Dicke model of 20 + 50 qubits with a diamagnetic term and a direct dipole coupling

Qubits with Pauli matrices X, Y, Z form groups of N = 20 and 50, and Σₛ sums over group s. They couple to an untruncated mode through q = a + a† and yₛ = ΣₛXᵢ/√Nₛ. In units of a's quantum,
H = a†a + 0.125Σ₁Zᵢ + 0.75Σ₂Zᵢ + 0.25q² + 0.3qy₁ + 0.25qy₂ + 0.25y₂².
Enclose the ground energy E over all spin sectors, and ⟨q²⟩.

Bounds and percentage ranges are rounded outwards (lower ends down, upper ends up), and product states' energies are rounded up. Gaps and percentage errors come from the printed numbers.

With |A|² = A†A, a†a = |a − a†|²/4 + q²/4 − 1/2, so the commuting coordinates x = (q, y₁, y₂) have the potential xᵀKx/4, with K = [2, 0.6, 0.5; 0.6, 0, 0; 0.5, 0, 1]. The qubits' splittings are Δ = 0.25, 1.5. If each group were an oscillator (Holstein–Primakoff), the squared frequencies would be the eigenvalues of diag(1, 0.25, 1.5)(K + diag(0, 0.25, 1.5)), so z³ − 5.8125z² + 7.394375z − 0.1078125 = 0 and z ≈ 0.0148, 1.85, 3.95. The unrounded roots estimate E as (Σ√z − 2.75)/2 − 40 ≈ −39.64060. A product state with ⟨X⟩ = 0, 0, and each mode in its best Gaussian state, gives E ≤ −39.54289. Ritz's method on 7936 permutation-symmetric states about it gives E ≤ −39.63797, a gain of C ≈ 0.0951.

From below, subtract |A|²/4 for one operator A on each mode and each qubit, as if the ground state were a Gaussian in x.
For a: A = (a − a†) + 1.388q + 0.392y₁ + 0.152y₂. Its commutator leaves (1.388 − 1)/2 = 0.194.
For a qubit of group 1: A = −icY + 0.513(X − y₁/√20) + (0.192q + 0.327y₁ − 0.014y₂)/√20. Its own X has the weight 0.513 + (0.327 − 0.513)/20 = 0.5037, so c = 0.25/0.5037 ≈ 0.496327 makes the commutator supply 0.125Z. In the sum over the group, Σ(X − y/√N)² = N − y² and its cross terms cancel, so the group costs 20(c² + 0.513²)/4 ≤ 2.54755.
For a qubit of group 2: A = −icY + 1.219(X − y₂/√50) + (0.186q − 0.035y₁ + 1.568y₂)/√50. Its own X has the weight 1.219 + (1.568 − 1.219)/50 = 1.22598, so c = 1.5/1.22598 ≈ 1.223511, and the cost is 50(c² + 1.219²)/4 ≤ 37.28676.
Let W's rows be the linear forms in x that end each A. What is left of K is
K + diag(0, 0.513², 1.219²) − WᵀW = [0.001996, −0.00037, 0.000064; −0.00037, 0.001351, −0.000126; 0.000064, −0.000126, 0.004037].
That is positive semidefinite, with the nonzero pivots 0.0020, 0.0013, 0.0040, so E ≥ 0.194 − 2.54755 − 37.28676 = −39.64031.

With more digits, and with parts of W left out:
restriction | lower bound | gap/C | time
no x in the mode's A (adiabatic) | −40.282 | 6.8 | 20 ms
W diagonal | −40.240 | 6.3 | 20 ms
no q in the qubits' A | −39.660 | 0.23 | 20 ms
no y in the mode's A | −39.904 | 2.8 | 20 ms
no restriction | −39.63833 | 0.0038 | 20 ms
The oscillator estimate is too low by 2.3% to 2.8% of C.

Re-optimized squares give H + 0.01q² ≥ −39.62963 and H − 0.01q² ≥ −39.64721. Subtracting E ≤ −39.63797 and dividing shows 0.834 ≤ ⟨q²⟩ ≤ 0.924 in the ground state, where a's vacuum has 1.

With one thing changed, and C taken afresh in each row:
change | product state's ⟨X⟩ | its energy | oscillator estimate | E | gap/C
mode–qubit couplings × 0.25 | 0, 0 | −39.542893 | −39.577714 | [−39.577359, −39.577340] | 5.5e-4
× 0.5 | 0, 0 | −39.542893 | −39.587429 | [−39.587053, −39.587033] | 4.5e-4
× 0.75 | 0, 0 | −39.542893 | −39.605861 | [−39.605296, −39.605254] | 6.7e-4
× 1.5 | 0.837, 0.081 | −40.010 | unstable | [−40.134, −40.096] | 0.44
× 2 | 0.961, 0.182 | −41.893 | unstable | [−42.003, −41.975] | 0.34
each N × 4 | 0, 0 | −159.54289 | −159.64060 | [−159.63999, −159.63984] | 0.0015
each N × 20 | 0, 0 | −799.542893 | −799.640600 | [−799.640480, −799.640442] | 3.9e-4